Carrying a lower bound's operators from one geometry to the next: one Si=N bond of the molecule N=[SiH]F with its N–Si bond stretched to 1.80 Å

The molecule FH₂NSi (SMILES N=[SiH]F), with its N–Si bond stretched from 1.61 to 1.80 Å. We keep 4 electrons in 4 localized RHF/6-31G orbitals, and freeze the other 28. Filled in the mean field: 1 = σ(N–Si), 2 = π(N–Si). Empty: 3 = π*(N–Si), 4 = σ*(N–Si).

Let a_p and b_p remove an up and a down electron from orbital p, and E_pq = a_p†a_q + b_p†b_q. Then H = Σ h_pq E_pq + ½ Σ (pq|rs) (E_pq E_rs − δ_qr E_ps) is defined by these rounded integrals, with h_pq = h_qp and (pq|rs) = (qp|rs) = (rs|pq). Any others are set to zero. That can drop small repulsion integrals, apart from their mean field, which we add to h. With that and the rounding, this H is only a model of the active space. Energies are in millihartree.
h11 = −2179, h22 = −1719, h33 = −1264, h44 = −1391, h14 = −270, h23 = −271
(11|11) = 595, (11|22) = 459, (11|33) = 376, (11|44) = 522, (22|22) = 475, (22|33) = 359, (22|44) = 434, (33|33) = 360, (33|44) = 369, (44|44) = 497
(12|12) = 46, (13|13) = 19, (14|14) = 131, (23|23) = 110, (24|24) = 22, (34|34) = 27
(11|14) = 85, (11|23) = 76, (22|14) = 95, (22|23) = 120, (33|14) = 15, (33|23) = 17, (44|14) = 90, (44|23) = 74
(12|24) = 5, (12|34) = 30, (13|24) = 19, (13|34) = −7, (14|23) = 93

E₀ is the lowest energy of this finite-basis H for 4 electrons with total spin 0. ⟨H⟩ is linear in the moments γ_pq = ⟨E_pq⟩ and Γ(pq|rs) = ⟨E_pq E_rs⟩ − δ_qr γ_ps, the spin-free one- and two-electron reduced density matrices (RDMs). As H is real, we can take the state to be real, with γ_pq = γ_qp and Γ(pq|rs) = Γ(rs|pq) = Γ(qp|sr). Minimizing ⟨H⟩ over all values of the moments that meet a chosen set of necessary conditions is a semidefinite program, and gives a lower bound (the variational 2-RDM method, or bootstrap).

Our operators are the excitations E_pq, the triplet excitations M_pq = √6 b_p†a_q, the singlet pairs S_pq = b_q a_p + b_p a_q, the triplet pairs T_pq = √6 a_q a_p, the hole pairs S† and T†, and c_p = √2 a_p and c†. The square roots only clear fractions. Averaging a state over all directions of its spin leaves γ and Γ unchanged, so we always do so, for trial states too. Then γ and Γ determine the averages of our operators' products. Normal ordering gives
⟨M_pq†M_rs⟩ = 3δ_pr γ_qs − Γ(qp|rs) − 2Γ(qs|rp)
⟨S_pq†S_rs⟩ = Γ(pr|qs) + Γ(ps|qr)

The N-representability conditions that we impose are:
- Sum rules, two for the number of electrons and one for the total spin: Σ γ_pp = 4, Σ_r Γ(pq|rr) = 3γ_pq and Σ_r Γ(pr|rq) = 0.
- Box bounds: 0 ≤ γ_pp ≤ 2, 0 ≤ Γ(pp|qq) ≤ 4, and any other γ is within ±1 and Γ within ±2.
- ⟨A†A⟩ ≥ 0 for each single operator A above.
- The square O†O has ⟨O†O⟩ ≥ 0 for every real combination O of the operators in a chosen basis, so that their moment matrix ⟨A†B⟩ is positive semidefinite. It has a block for each type of operator, and the constant 1 counts as type E. Complete blocks give the P (S, T), Q (S†, T†) and G (E, M) conditions.

This H is small enough to diagonalize, so we do that first. To make a trial state, we take the main kets of the exact lowest state, and optimize and round their amplitudes. This trial state, which we don't normalize, gives an upper bound. In its kets, pq creates the singlet pair a_p†b_q† + a_q†b_p†, and pp creates a_p†b_p†.
ψ = 100|11 22⟩ − 21|11 33⟩ − 9|11 23⟩ − 8|22 44⟩ − 4|14 23⟩ + 3|12 34⟩ + 3|33 44⟩ + 2|14 22⟩ − 2|14 33⟩
Its energy is U ≈ −5037.518, and its correlation energy, counted from its first ket, is 56. The orbitals hold 1.97, 1.89, 0.11 and 0.03 electrons. By the gap we mean U minus the lower bound, and by a gain or loss a rise or fall of the lower bound. We also solve with complete blocks beforehand, and use that bound and E₀ to judge our progress and decide when to stop.

We start with an empty basis. The bound is then −7770.

At each step we look for single operators or small groups that would rule out the current minimizer, and shortlist them, mainly by cheap estimates that use ψ. We try each candidate by solving again, and keep the one that raises the bound most per operator. Those that we show or work through are picked afterwards: the winner, and a sample that favours large gains and violations. Choices are made before rounding, and ties or very near ties are broken arbitrarily. Gains, losses and computed bounds follow from the rounded gaps, so a very small gain or loss shows as zero. Moments, matrix entries, weights and other diagnostics are each rounded from unrounded values, so they can disagree in the last digits, or show as zero when small. Numbers are computed in floating point unless they are called proved. Proved bounds are rounded outwards, and the windows between them come from the printed numbers, as do percentages. By the minimizer we mean the optimal moments, taken near their analytic centre if they aren't unique.

In tables, O combines the new operators, and perhaps some already in the basis, so that its square has a negative average at the minimizer.

Steps 1 to 13, showing only what we keep:
step | gap | add | O | ⟨O†O⟩ | in ψ | gain
1 | 2732 | E14, E23, E32, E33 | E33 − 0.9 E14 − 0.9 E23 − 0.8 E32 | −20 | 0.8 | 1502
2 | 1230 | E41 | E14 + 0.6 E41 | −1.7 | 0.56 | 244
3 | 986 | E22 | E14 + 0.6 E22 + 0.5 E41 | −2.0 | 1.9 | 114
4 | 872 | 1 | E23 + 0.5 E22 − 1 | −1.8 | 0.15 | 108
5 | 764 | E12, E21, E34 | E12 + E21 + E34 | −12 | 0.1 | 327
6 | 437 | E24 | E12 + E24 | −4.0 | 0.03 | 67
7 | 370 | E13 | E13 + E24 | −4.0 | 0.01 | 104
8 | 266.2 | E42 | E13 + 0.6 E42 | −1.7 | 0.69 | 109.3
9 | 156.9 | E43 | E34 + E43 | −3.9 | 0.15 | 54.2
10 | 102.7 | E31 | E13 + 0.6 E31 | −1.7 | 0.67 | 39.0
11 | 63.7 | E11 | E14 − 0.9 E23 − 0.7 E11 | −3.4 | 1.5 | 26.9
12 | 36.8 | M14, M23, M32, M41 | M23 + 0.6 M14 − 0.4 M32 − 0.2 M41 | −1.5 | 0.26 | 25.9
13 | 10.85 | M33 | M33 + 0.8 M23 | −0.16 | 0.064 | 2.95

With 21 operators added, the gap is 7.90. We stop here, and accept this gap against the 2.664 that complete blocks would leave. We try removing each operator in turn, but drop none.

The dual solution is a certificate: it writes ⟨H⟩ as the bound plus nonnegative terms, such as weighted squares. A term's slack is its value in ψ, so the slacks add up to the gap and show where the bound, or ψ, falls short. In a tight certificate, an operator's square can therefore have a large weight only if the operator nearly annihilates ψ. A certificate's split into squares isn't unique, so squares that we quote in different places can come from different splits.

The sum-of-squares certificate for the conditions that we chose, rounded to rational numbers and verified in exact arithmetic, proves E₀ ≥ −5045.42. These are some of its main squares:
weight | operator | slack
334 | E14 + 0.32 E23 + 0.18 E32 − 0.17 E33 + … | 0.8
132 | E22 + 0.93 E33 + 0.27 E23 − 1.76 + … | 0.1
77 | E23 − 0.3 E33 + 0.21 E32 + 0.11 E41 + … | 0.5
76 | M14 + 0.3 M23 − 0.1 M41 + 0.09 M33 + … | 0.2
To see why E14 and E32 go together, note that E14|14 23⟩ = 2 E32|11 22⟩ and E14|12 34⟩ = −E32|11 22⟩. In ψ, |14 23⟩, |12 34⟩ and |11 22⟩ have amplitudes −4, 3 and 100, so they cancel in E14 + 0.11 E32. Its square averages to 0.017 in ψ, against 0.039 for E14 alone.
The sum E22 + E33 counts the electrons in π(N–Si) and π*(N–Si) together, and that number fluctuates much less than its parts: its variance is 0 in ψ, against 0.18 for E22 alone.
Note that E23|11 33⟩ = E32|11 22⟩. These kets have amplitudes −21 and 100 in ψ, so they cancel in E23 + 0.21 E32. Its square averages to 0.056 in ψ, against 0.14 for E23 alone.

With the trial state, we have proved −5045.42 ≤ E₀ ≤ −5037.51, a window of 7.91, or 14% of ψ's correlation energy. Our earlier diagonalization gave E₀ ≈ −5038.35, so the lower bound is off by 7.07 and the upper by 0.84.

The next geometry: 4 electrons in 4 orbitals of the molecule N=[SiH]F with its N–Si bond stretched to 2.45 Å. The orbitals are now 1 = σ(N–Si), 2 = p(N), 3 = p(Si), 4 = σ*(N–Si). We number each geometry's orbitals to match the last as well as we can, by their names, integrals and mean-field density, and carry each operator over by those numbers. H now has these integrals:
h11 = −1514, h22 = −1596, h33 = −1021, h44 = −1558, h14 = −159, h23 = 69
(11|11) = 441, (11|22) = 293, (11|33) = 348, (11|44) = 335, (22|22) = 633, (22|33) = 213, (22|44) = 569, (33|33) = 366, (33|44) = 237, (44|44) = 637
(12|12) = 8, (13|13) = 58, (14|14) = 64, (23|23) = 17, (24|24) = 30, (34|34) = 9
(11|14) = −43, (11|23) = 9, (22|14) = 106, (22|23) = −75, (33|14) = −49, (33|23) = 20, (44|14) = 113, (44|23) = −60
(12|13) = 12, (12|24) = 11, (12|34) = −6, (13|24) = −2, (13|34) = −21, (14|23) = −26, (24|34) = −5

As before, we first diagonalize H, solve with complete blocks, and make a trial state:
ψ = 100|11 22⟩ + 26|11 23⟩ + 25|14 23⟩ − 18|11 44⟩ + 10|13 24⟩ + 9|14 22⟩ − 9|22 33⟩ − 7|22 44⟩ − 5|11 33⟩ − 4|23 44⟩ + 4|33 44⟩
Its energy is U ≈ −4026.370, and its correlation energy, counted from its first ket, is 36. The orbitals hold 1.83, 1.71, 0.25 and 0.21 electrons.

With the same 21 operators, the bound is −4065.7 and the gap is 39.3. This is what removing some of them would lose, for the last H and for this one:
operator | loss before | loss now
1 | 5.14 | 505
E13 | 103.2 | 134.2
E23 | 190.7 | 111.4
E24 | 109.4 | 53.8
E41 | 26.9 | 19.8
E43 | 56.9 | 25.0
M33 | 2.95 | 0.6

If a square averages to −v at the minimizer, forcing it up to zero should raise the bound by about kv²/2, where k is its stiffness. A new operator often gains more than that, since it allows other squares too. One extra solve gives the stiffness of every square: 1/k = gᵀ(∇²Φ)⁻¹g, where g is the gradient of that average with respect to the independent moments, and Φ = −μ Σ log det is the interior-point solver's barrier, summed over the blocks and scalar inequalities, at the central path's point with μ = gap/200.

Step 1. The gap is 39.3. We try 22 candidates, and show 7.
Slack in each block or other part of the certificate, leaving out any that rounds to zero: box bounds 1.8, single operators 2.9, E 33.4, M 1.2.
The off-diagonal moments that lower the minimizer's energy most, relative to ψ, are γ23 = 0.18 (0.41 in ψ; coefficient 138 in ⟨H⟩, counting every term with this moment), Γ(24|24) = −1.25 (−0.26 in ψ; coefficient 30 in ⟨H⟩) and Γ(13|13) = −0.60 (−0.14 in ψ; coefficient 58 in ⟨H⟩).
add | lowest eigenvector of the enlarged matrix | eigenvalue −v | eigenvector's square in ψ | k | kv²/2 | gain
M24, M42 | 0.8 M24 − 0.6 M42 | −2.4 | 1.1 | 2.5 | 7.2 | 8.7
S22, S33 | S33 + 0.3 S22 | −0.14 | 0.15 | 87 | 0.9 | 1.6
S22, S44 | 0.8 S44 + 0.6 S22 | −1.7 | 0.54 | 6.8 | 10 | 11.7
S11†, S22†, S44† | 0.8 S22† + 0.6 S44† + 0.3 S11† | −1.8 | 0.55 | 6.7 | 11 | 15.9
S11†, S33† | 0.9 S11† + 0.3 S33† | −0.37 | 0.19 | 62 | 4.2 | 5.4
S14†, S22† | 0.8 S22† − 0.6 S14† | −0.14 | 0.12 | 63 | 0.6 | 1.1
S22†, S44† | 0.8 S22† + 0.6 S44† | −1.7 | 0.59 | 6.2 | 9.0 | 10.3
We keep S22 and S44. Note that S44|11 44⟩ = S22|11 22⟩. These kets have amplitudes −18 and 100 in ψ, so they cancel in S44 + 0.18 S22. Its square averages to 0.027 in ψ, against 0.12 for S44 alone. The new certificate has S22 in the square of S44 + 0.32 S22, with weight 18, and its cross terms with S22 supply 23 of the coefficient 30 of Γ(24|24) in ⟨H⟩.

Step 2. The gap is 27.55. We try 22 candidates, and show 9.
Slack by part: box bounds 0.6, single operators 1.7, E 21.3, M 2.5, S 1.5.
Terms with most slack, taking at most one from each block: the square of E22 − 0.74 E11 − 0.54 E23 − 0.32 E14 + … with weight 27 has 6; the square of M23 − 0.9 M14 − 0.4 M33 + 0.27 M41 + … with weight 10 has 1.7; the square of S44 + 0.32 S22 with weight 18 has 1.5.
Off the diagonal, the energy is lowered most by Γ(13|13) = −0.48 (−0.14 in ψ; coefficient 58 in ⟨H⟩), Γ(14|14) = −0.41 (−0.13 in ψ; coefficient 64 in ⟨H⟩), γ23 = 0.30 (0.41 in ψ; coefficient 138 in ⟨H⟩) and Γ(22|23) = 0.50 (0.43 in ψ; coefficient −150 in ⟨H⟩).
add | eigenvector | −v | in ψ | k | kv²/2 | gain
M44 | 0.6 M23 − 0.6 M44 − 0.4 M33 + 0.1 M41 + … | −0.24 | 0.066 | 36 | 1.0 | 1.68
S11 | 0.9 S44 + 0.3 S22 + 0.2 S11 | −0.20 | 0.15 | 240 | 4.8 | 3.74
S11, S33 | 0.7 S33 + 0.6 S44 + 0.3 S11 + 0.3 S22 | −0.92 | 0.16 | 9.4 | 4.0 | 10.48
S14 | 0.9 S44 + 0.3 S14 + 0.3 S22 | −0.021 | 0.058 | 400 | 0.09 | 0.26
S33 | 0.7 S33 + 0.6 S44 + 0.3 S22 | −0.53 | 0.093 | 10 | 1.4 | 2.34
S11†, S22†, S44† | 0.7 S11† + 0.6 S22† + 0.3 S44† | −0.47 | 0.10 | 12 | 1.3 | 4.20
S11†, S33† | S11† + 0.3 S33† | −0.25 | 0.16 | 68 | 2.1 | 3.10
S11†, S44† | S11† + 0.2 S44† | −0.14 | 0.11 | 350 | 3.4 | 2.54
T13†, T24†, T34† | 0.8 T13† − 0.5 T24† − 0.2 T34† | −0.091 | 0.091 | 450 | 1.9 | 1.75
We keep S11 and S33.

With 4 operators added, the gap is 17.07. We stop here, and accept this gap against the 8.11 that complete blocks would leave. We try removing each operator in turn, but drop none.

The sum-of-squares certificate for the conditions that we chose, rounded to rational numbers and verified in exact arithmetic, proves E₀ ≥ −4043.45. These are some of its main squares:
weight | operator | slack
183 | E11 + 0.9 E33 − 0.73 E14 − 1.77 + … | 3.3
79 | E13 − 0.23 E43 + 0.23 E31 − 0.22 E34 + … | 1.2
22 | E22 − 0.99 E14 + 0.68 E33 − 1.41 + … | 3.8
19 | E12 + 0.57 E24 − 0.56 E43 + 0.47 E42 + … | 2.2

With the trial state, we have proved −4043.45 ≤ E₀ ≤ −4026.36, a window of 17.09, or 47% of ψ's correlation energy. Our earlier diagonalization gave E₀ ≈ −4026.67, so the lower bound is off by 16.78 and the upper by 0.31.

The next geometry: two empty orbitals and two lone pairs of the molecule N=[SiH]F with its N–Si bond stretched to 2.90 Å. The orbitals are now 1 = sp(Si), 2 = pz(N), 3 = pz(Si), 4 = p(N). H now has these integrals:
h11 = −1355, h22 = −1527, h33 = −957, h44 = −1542, h14 = 90, h23 = 25
(11|11) = 447, (11|22) = 228, (11|33) = 356, (11|44) = 250, (22|22) = 661, (22|33) = 173, (22|44) = 611, (33|33) = 371, (33|44) = 185, (44|44) = 700
(12|12) = 2, (13|13) = 64, (14|14) = 24, (23|23) = 3, (24|24) = 34, (34|34) = 3
(11|14) = 41, (11|23) = 7, (22|14) = −69, (22|23) = −34, (33|14) = 36, (33|23) = 9, (44|14) = −79, (44|23) = −30
(12|13) = 5, (12|24) = −6, (13|34) = 12, (14|23) = 7, (24|34) = −3

As before, we first diagonalize H, solve with complete blocks, and make a trial state:
ψ = 100|11 22⟩ − 47|11 44⟩ − 12|22 33⟩ − 11|14 23⟩ + 6|33 44⟩ + 5|11 23⟩ − 4|13 24⟩ − |22 44⟩
Its energy is U ≈ −3774.816, and its correlation energy, counted from its first ket, is 27. The orbitals hold 1.94, 1.62, 0.06 and 0.38 electrons.

With the same 25 operators, the bound is −3785.13 and the gap is 10.31. This is what removing some of them would lose, for the last H and for this one:
operator | loss before | loss now
1 | 481 | 494
E11 | 1063 | 1003
E14 | 448 | 262.0
E23 | 121.7 | 46.6
E31 | 10.44 | 8.64
M33 | 4.78 | 1.38
S22 | 10.18 | 54.0
S33 | 6.74 | 9.48

Step 1. The gap is 10.31. We try 22 candidates, and show 8.
Slack by part: single operators 1.4, E 7.0, M 0.7, S 1.2.
Terms with most slack: the square of E11 + 0.95 E33 + 0.64 E14 − 2.15 + … with weight 88 has 3.5; the square of S33 + 0.71 S44 + 0.38 S22 + 0.25 S11 with weight 17 has 1.2.
add | eigenvector | −v | in ψ | k | kv²/2 | gain
M12, M42 | M12 − 0.2 M42 | −0.12 | 0.23 | 190 | 1.4 | 0.59
M22 | 0.6 M23 + 0.6 M22 − 0.6 M14 + 0.2 M32 + … | −0.32 | 0.092 | 4.1 | 0.21 | 0.29
M42, M43 | M43 − 0.2 M42 | −0.029 | 0.22 | 48 | 0.02 | 0.02
S14 | 0.7 S44 − 0.5 S14 + 0.4 S22 − 0.2 S33 + … | −0.31 | 0.13 | 26 | 1.2 | 1.85
S14, S23 | 0.6 S44 − 0.5 S23 + 0.4 S22 − 0.4 S14 + … | −0.51 | 0.066 | 8.7 | 1.1 | 2.57
S11†, S14† | 0.9 S11† + 0.3 S14† | −0.022 | 0.058 | 220 | 0.05 | 0.05
S11†, S33† | S11† + 0.2 S33† | −0.094 | 0.0061 | 140 | 0.62 | 0.40
S14†, S22†, S44† | 0.7 S22† − 0.6 S14† + 0.4 S44† | −0.63 | 0.035 | 11 | 2.2 | 1.72
We keep S14, which takes a singlet pair from sp(Si) and p(N).

Step 2. The gap is 8.46. We try 16 candidates, and show 10.
(a) The minimizer has Γ(22|23) = 0.325 (0.08 in ψ; coefficient −68 in ⟨H⟩), γ22 = 1.54, γ23 = 0.164, γ33 = 0.14, Γ(22|22) = 1.40, Γ(22|33) = 0.08 and Γ(23|32) = 0.08. For O = M23 + 0.8 M22,
⟨O†O⟩ = [3γ33 − 2Γ(22|33) − Γ(23|32)] + 0.64[3γ22 − 3Γ(22|22)] + 1.6[3γ23 − 3Γ(22|23)] = 0.18 + 0.27 − 0.77 = −0.32, against 0.088 in ψ.
Adding M22 would give the enlarged matrix the lowest eigenvalue −0.33, whose eigenvector's square has stiffness 5.0, which suggests a gain of 0.27. It gains 0.33.
(b) The minimizer has Γ(24|43) = −0.10 (0.00 in ψ; coefficient −6 in ⟨H⟩) and Γ(23|44) = −0.13 (0.00 in ψ; coefficient −60 in ⟨H⟩). For A = M23, B = M44 and C = M41,
⟨A†A⟩ = 3γ33 − 2Γ(22|33) − Γ(23|32) = 0.18
⟨A†B⟩ = −Γ(23|44) − 2Γ(24|43) = 0.34, ⟨B†B⟩ = 3γ44 − 3Γ(44|44) = 0.26
⟨A†C⟩ = −2Γ(13|24) − Γ(14|23) = 0.39, ⟨B†C⟩ = 3γ14 − 3Γ(14|44) = −0.65, ⟨C†C⟩ = 3γ11 − 2Γ(11|44) − Γ(14|41) = 4.46
So O = A − B − 0.2C has ⟨O†O⟩ = −0.48, against 0.20 in ψ.
Adding M44 would give eigenvalue −0.33 and stiffness 5.6, so we expect 0.30. It gains 0.39.
(c) The minimizer has Γ(24|34) = 0.02 (−0.04 in ψ; coefficient −6 in ⟨H⟩), Γ(24|24) = −0.69 and Γ(44|44) = 0.37. For O = S23 − 0.9 S44 − 0.6 S22,
⟨O†O⟩ = [Γ(22|33) + Γ(23|32)] + 1.62Γ(44|44) + 0.72Γ(22|22) − 3.6Γ(24|34) − 2.4Γ(22|23) + 2.16Γ(24|24) = 0.16 + 0.60 + 1.01 − 0.07 − 0.78 − 1.49 = −0.57, against 0.12 in ψ.
Adding S23 would give eigenvalue −0.32 and stiffness 7.1, so we expect 0.36. It gains 0.72.
Gains from other candidates: S11† and S22† → 0.06; S11†, S22† and S33† → 0.44; S11† and S33† → 0.16; S11†, S33† and S44† → 1.42; S11† and S44† → 0.15; T14 and T23 → 0.13; T14† and T23† → 0.13.
We keep S23, which takes a singlet pair from pz(N) and pz(Si). The new certificate has S23 in the square of S33 − 0.21 S44 + 0.16 S11 + 0.1 S23 + …, with weight 36, and its cross terms with S23 supply 14 of the coefficient 18 of Γ(23|33) in ⟨H⟩.

With 2 operators added, the gap is 7.74. We stop here, and accept this gap against the 2.650 that complete blocks would leave. We try removing each operator in turn, and drop M33, which adds little. The gap is then 7.74.

The sum-of-squares certificate for the conditions that we chose, rounded to rational numbers and verified in exact arithmetic, proves E₀ ≥ −3782.56. These are some of its main squares:
weight | operator | slack
298 | E11 + 0.9 E33 + 0.34 E14 − 1.9 + … | 1.4
97 | E13 + 0.17 E31 + 0.17 E43 + 0.06 E12 + … | 0.6
41 | S33 + 0.18 S11 + 0.09 S23 + 0.08 S14 + … | 0.6
16 | S44 + 0.48 S22 − 0.2 S14 + 0.1 S11 + … | 0.7
The sum E11 + E33 counts the electrons in sp(Si) and pz(Si) together, and that number fluctuates much less than its parts: its variance is 0.0042 in ψ, against 0.082 for E11 alone.

With the trial state, we have proved −3782.56 ≤ E₀ ≤ −3774.81, a window of 7.75, or 29% of ψ's correlation energy. Our earlier diagonalization gave E₀ ≈ −3775.17, so the lower bound is off by 7.39 and the upper by 0.36.

The next geometry: two empty orbitals and two lone pairs of the molecule N=[SiH]F with its N–Si bond stretched to 3.50 Å. H now has these integrals:
h11 = −1250, h22 = −1453, h33 = −903, h44 = −1481, h14 = 36, h23 = 7
(11|11) = 453, (11|22) = 179, (11|33) = 360, (11|44) = 188, (22|22) = 668, (22|33) = 144, (22|44) = 625, (33|33) = 372, (33|44) = 149, (44|44) = 724
(13|13) = 66, (14|14) = 5, (24|24) = 35
(11|14) = 24, (11|23) = 3, (22|14) = −31, (22|23) = −13, (33|14) = 19, (33|23) = 3, (44|14) = −37, (44|23) = −12
(12|24) = −2, (13|34) = 5

As before, we first diagonalize H, solve with complete blocks, and make a trial state:
ψ = 50|11 22⟩ − 35|11 44⟩ − 7|22 33⟩ + 5|33 44⟩
Its energy is U ≈ −3602.403, and its correlation energy, counted from its first ket, is 33. The orbitals hold 1.96, 1.34, 0.04 and 0.66 electrons.

With the same 26 operators, the bound is −3604.515 and the gap is 2.112. This is what removing some of them would lose, for the last H and for this one:
operator | loss before | loss now
1 | 338 | 324
E11 | 585 | 576
E12 | 5.49 | 0.220
E14 | 156.6 | 65.0
M23 | 0.87 | 0.044
M41 | 1.22 | 0.112
S11 | 10.70 | 9.06

Step 1. The gap is 2.112. We try 22 candidates, and show 8.
Slack by part: E 1.30, M 0.26, S 0.55.
add | eigenvector | −v | in ψ | k | kv²/2 | gain
M12, M21, M43 | 0.9 M12 + 0.5 M43 + 0.2 M21 | −0.15 | 0.15 | 25 | 0.28 | 0.263
M22 | 0.8 M14 − 0.6 M22 + 0.2 M23 − 0.1 M41 + … | −0.074 | 0.062 | 7.9 | 0.022 | 0.084
M44 | 0.7 M14 + 0.6 M44 + 0.2 M23 − 0.07 M41 + … | −0.11 | 0.040 | 7.0 | 0.042 | 0.144
S11†, S33† | S11† + 0.1 S33† | −0.053 | 0.0003 | 190 | 0.27 | 0.504
S11†, S33†, S44† | S11† + 0.1 S33† + 0.1 S44† | −0.11 | 0.054 | 120 | 0.73 | 0.802
T12, T13, T24 | 0.8 T13 + 0.5 T24 − 0.025 T12 | −0.026 | 0.0025 | 130 | 0.044 | 0.062
T13, T24 | 0.8 T13 + 0.5 T24 | −0.023 | 0 | 140 | 0.037 | 0.060
T13†, T24† | 0.8 T24† + 0.5 T13† | −0.023 | 0 | 140 | 0.037 | 0.060
We keep S11†, S33† and S44†. Note that S11†|22 33⟩ = S33†|11 22⟩. These kets have amplitudes −7 and 50 in ψ, so they cancel in S11† + 0.14 S33†. Its square averages to 0.00001 in ψ, against 0.078 for S11† alone. The new certificate has S33† in the square of S11† + 0.15 S33† + 0.03 S44†, with weight 35, and its cross terms with S33† supply 21 of the coefficient 66 of Γ(13|13) in ⟨H⟩.

With 3 operators added, the gap is 1.310. We stop here, and accept this gap against the 0.524 that complete blocks would leave. We try removing each operator in turn, and drop E21, E32, E34, M14, M23, M32 and M41, which add little. The gap is then 1.326.

The sum-of-squares certificate for the conditions that we chose, rounded to rational numbers and verified in exact arithmetic, proves E₀ ≥ −3603.729. These are some of its main squares:
weight | operator | slack
317 | E11 + 0.92 E33 + 0.18 E14 − 2 + … | 0.33
53 | S33 + 0.15 S11 + 0.04 S14 + … | 0.08
38 | S11† + 0.15 S33† + 0.03 S44† | 0.11
12 | S44 + 0.7 S22 − 0.14 S14 − 0.03 S23 | 0.15
The sum E11 + E33 counts the electrons in sp(Si) and pz(Si) together, and that number fluctuates much less than its parts: its variance is 0 in ψ, against 0.076 for E11 alone.

With the trial state, we have proved −3603.729 ≤ E₀ ≤ −3602.403, a window of 1.326, or 4.0% of ψ's correlation energy. Our earlier diagonalization gave E₀ ≈ −3602.544, so the lower bound is off by 1.185 and the upper by 0.141.

Here is a summary, with the gap that each H has if we give it the final basis, or complete blocks:
N–Si in Å | gap at first | added | dropped | kept | gap then | with the final basis | with complete blocks
1.8 | 2732 | 21 | 0 | 21 | 7.90 | 171.0 | 2.664
2.45 | 39.3 | 4 | 0 | 25 | 17.07 | 74.6 | 8.11
2.9 | 10.31 | 2 | 1 | 26 | 7.74 | 16.13 | 2.650
3.5 | 2.112 | 3 | 7 | 22 | 1.326 | 1.326 | 0.524